Weighted clusters for the spin-1/2 Heisenberg model on a four-coordinated trigonal net, J = (−0.6, 1, 1)

Spins 1/2 sit on an infinite four-coordinated trigonal net. Its 3D cell has twelve sites (A1 to A12), and A5(1,0,1) is A5 shifted by (1,0,1) cells. Each cell's 24 bonds form three symmetry classes:
class 1, J₁ = −0.6: A1–A3, A2–A7, A4–A5(1,0,1), A6–A9(0,0,1), A8–A10, A11–A12 (making dimers)
class 2, J₂ = 1: A1–A4, A1–A6, A2–A5, A2–A12(0,0,−1), A3–A5(1,1,0), A3–A9(1,0,0), A4–A7(0,−1,0), A6–A10(−1,−1,0), A7–A11(−1,0,0), A8–A9, A8–A12(0,1,−1), A10–A11 (making hexagons)
class 3, J₃ = 1: A1–A2, A3–A10, A4–A12, A5–A6(0,0,−1), A7–A8, A9–A11(−1,0,−1) (making dimers)
H = Σ J Sᵢ·Sⱼ counts each bond once, with ħ = 1. Bound the ground-state energy per site, e.

Bounds are rounded outwards (lower ones down, upper ones up). Unless stated otherwise, gaps and percentages come from the printed numbers.

Let c₁, c₂, c₃ be the means of ⟨S·S⟩ over each class. Then e = −0.3 c₁ + c₂ + 0.5 c₃. Adding angular momenta shows −c₁ ≥ −1/4 on a bond and 2c₂ + c₃ ≥ −5/4 on a three-arm star (A1, A2, A4, A6). Multiplying by 0.3 and 0.5 and summing gives e ≥ −0.7000.

Any state bounds e from above. These repeat a unit along the given cell vectors, perhaps with commuting or disjoint gates on top, so that interval arithmetic can evaluate them on the infinite lattice.
optimized unit | repeated by | e ≤
24 unentangled spins | (1,2,0) (1,0,0) (0,0,1) | −0.4 + 10⁻⁶
24 spins with 48 commuting gates exp(−iθSᶻSᶻ), one a bond, in local axes | (1,2,0) (1,0,0) (0,0,1) | −0.5398
two 12-site clusters | (1,2,0) (1,0,0) (0,0,1) | −0.5315
two 12-site clusters joined by six 4-site gates | (1,2,0) (1,0,0) (0,0,1) | −0.5534

For Anderson's cluster bound, spread one cell's total couplings, −3.6 for c₁, 12 for c₂ and 6 for c₃, over the matching terms in a cluster, to make an operator W. Averaged over its symmetry copies, ⟨W⟩ = 12e in the ground state, so e ≥ λ/12 for its lowest eigenvalue λ. The weights can be tuned, and other terms added with weights that cancel over equivalent places, since neither changes that average. These are five of 46 clusters tried with tuned weights, each the best trade-off of bound and simplicity in its size range, except IV, picked as a weaker contrast:
I, a class-2 bond with four of its six neighbours: A1, A4, A12, A2, A7(0,−1,0), A3
II, a class-2 bond with five of its six neighbours and one further site: A1, A4, A12, A2, A7(0,−1,0), A6, A3, A12(0,0,−1)
III, A1 with its four neighbours and six further sites: A1, A2, A6, A4, A3, A7, A10, A12(0,0,−1), A12, A7(0,−1,0), A5
IV, a hexagon with six of its twelve neighbours: A1, A2, A7, A8, A10, A3, A6, A9, A11, A4(0,1,0), A12(0,0,−1), A5(1,1,0)
V, A1 with its four neighbours and eight further sites: A1, A2, A6, A4, A3, A7, A10, A12(0,0,−1), A12, A7(0,−1,0), A10(−1,−1,0), A5, A5(0,0,1)

The table has certified lower bounds on e, with the number of free weights in brackets. The gap is from a row's best bound to the best trial state's energy, relative to that energy's magnitude, 0.5534.
cluster | sites | bonds by class | equal weights | tuned weights | added pair terms | added four-site terms | gap | seconds
I | 6 | 1+2+2 | −0.7177 | −0.6873 (2) | −0.6835 (3) | none free | 24% | 0.1
II | 8 | 1+4+2 | −0.7243 | −0.6662 (4) | −0.6558 (9) | −0.6557 (12) | 18% | 0.2
III | 11 | 2+5+3 | −0.7417 | −0.6509 (7) | −0.6264 (24) | not run | 13% | 1
IV | 12 | 3+6+3 | −0.8212 | none free | none free | none free | 48% | 0.1
V | 13 | 2+6+4 | −0.7014 | −0.6348 (9) | −0.6096 (41) | not run | 10% | 14
On V, tuned weights close 45% of the gap from −0.7014 and added pair terms 17%. The 11 sites of III beat the 12 of IV by 0.1948.

Number the sites of V from 1 to 13. Each row's terms share its weight evenly.
for | terms | equal weight | mean in a ground state of that W | tuned weight
c₁ | 1–5 | −1.8 | 0.146 | −3.6
c₁ | 2–6 | −1.8 | 0.244 | 0
c₂ | 1–3 | 2 | −0.323 | 3.7
c₂ | 1–4 | 2 | −0.323 | 3.7
c₂ | 2–8 | 2 | −0.471 | 1.2
c₂ | 2–12 | 2 | −0.471 | 1
c₂ | 3–11 | 2 | −0.509 | 1.2
c₂ | 4–10 | 2 | −0.509 | 1.2
c₃ | 1–2 | 1.5 | −0.225 | 3.6
c₃ | 3–13 | 1.5 | −0.371 | 1.2
c₃ | 4–9 | 1.5 | −0.371 | 1.1
c₃ | 5–7 | 1.5 | −0.700 | 0.1
Equal weights let c₃ be −0.700 on 5–7 but −0.225 on the equivalent 1–2. Tuning gives these two terms the weights 0.10 and 3.6, and both means become −0.376 in a mixture of the tuned W's lowest states. For total Sᶻ = 1/2, 3/2, 5/2, 7/2, 9/2, W's lowest levels are −7.6207, −7.6207, −7.6207, −7.5637, −5.5465, and no other sector goes below the least of them. With these rounded weights, interval Cholesky factorization proves W ≥ −7.6207, so e ≥ −0.6351. The table's −0.6348 comes from a separate certificate, with the weights tuned to seven decimals.

That optimum still tells apart operators that the lattice makes equivalent. Added terms equalize the sets (a), (b) and (c) in turn, each the best of up to four tried, using eight of the 32 further free weights.
set | added terms | mean just before its turn | weight
(a) | S·S on 2–7 | 0.214 | 0.49
(a) | S·S on 5–6 | −0.304 | −0.49
(b) | S·S on 1–6 | −0.109 | 0.43
(b) | S·S on 1–7 | −0.082 | 0.38
(b) | S·S on 2–5 | −0.165 | −0.78
(b) | S·S on 6–7 | −0.223 | −0.03
(c) | S·S on 1–12 | 0.185 | −0.5
(c) | S·S on 1–13 | 0.198 | 0.02
(c) | S·S on 2–4 | 0.193 | −0.38
(c) | S·S on 8–10 | 0.209 | 0
(c) | S·S on 9–10 | 0.250 | 0.86
The twelve earlier weights are now −3.43, −0.17, 3.71, 4.05, 0.85, 0.78, 1.09, 1.52, 3.47, 1.01, 1.46, 0.06. With this rounding, W ≥ −7.4110, so e ≥ −0.6176, a gain of 0.0175. With unrounded weights, the three steps bring 64%, 16% and 20% of the gain. The table's −0.6096 comes from a separate certificate, with all 41 free weights tuned to seven decimals.

The best lower bound is the table's entry for V with added pair terms, whose certificate isn't printed. So −0.6096 ≤ e ≤ −0.5534, which is 0.1534 to 0.2096 below the unentangled state's −0.4. Diagonalizing 12 sites with periods (1,0,0) (0,1,0) (0,0,1) gives an uncertified −0.5520, which the upper bound rules out for the infinite lattice.
uncertified mean | optimum of cluster V | best trial state | difference × coefficient in e
c₁ | 0.1699 | 0.0521 | 0.0353
c₂ | −0.3809 | −0.3635 | 0.0174
c₃ | −0.3552 | −0.3487 | 0.0033
The last column adds up to 0.0560, which differs from cluster V's gap of 0.0562 owing to rounding.

Retuning cluster V, without added terms, at other values of J₃ gives these bounds, beside its uncertified means:
J₃ | e ≥ | c₁ | c₂ | c₃
0.25 | −0.5303 | 0.21 | −0.45 | −0.18
0.5 | −0.5568 | 0.21 | −0.43 | −0.25
0.75 | −0.5917 | 0.22 | −0.41 | −0.31
1.25 | −0.6855 | 0.21 | −0.35 | −0.43
1.5 | −0.7433 | 0.19 | −0.32 | −0.49
2 | −0.8778 | 0.16 | −0.25 | −0.58
Used as a trial state at another J₃, the original ground state has energy e + (0.5 c₃)(J₃ − 1), which can't be below that row's bound. Since e ≤ −0.5534, J₃ = 2 gives c₃ ≥ (−0.8778 + 0.5534)/0.5 ≥ −0.649 and J₃ = 0.25 gives c₃ ≤ (−0.5303 + 0.5534)/(−0.375) ≤ −0.061.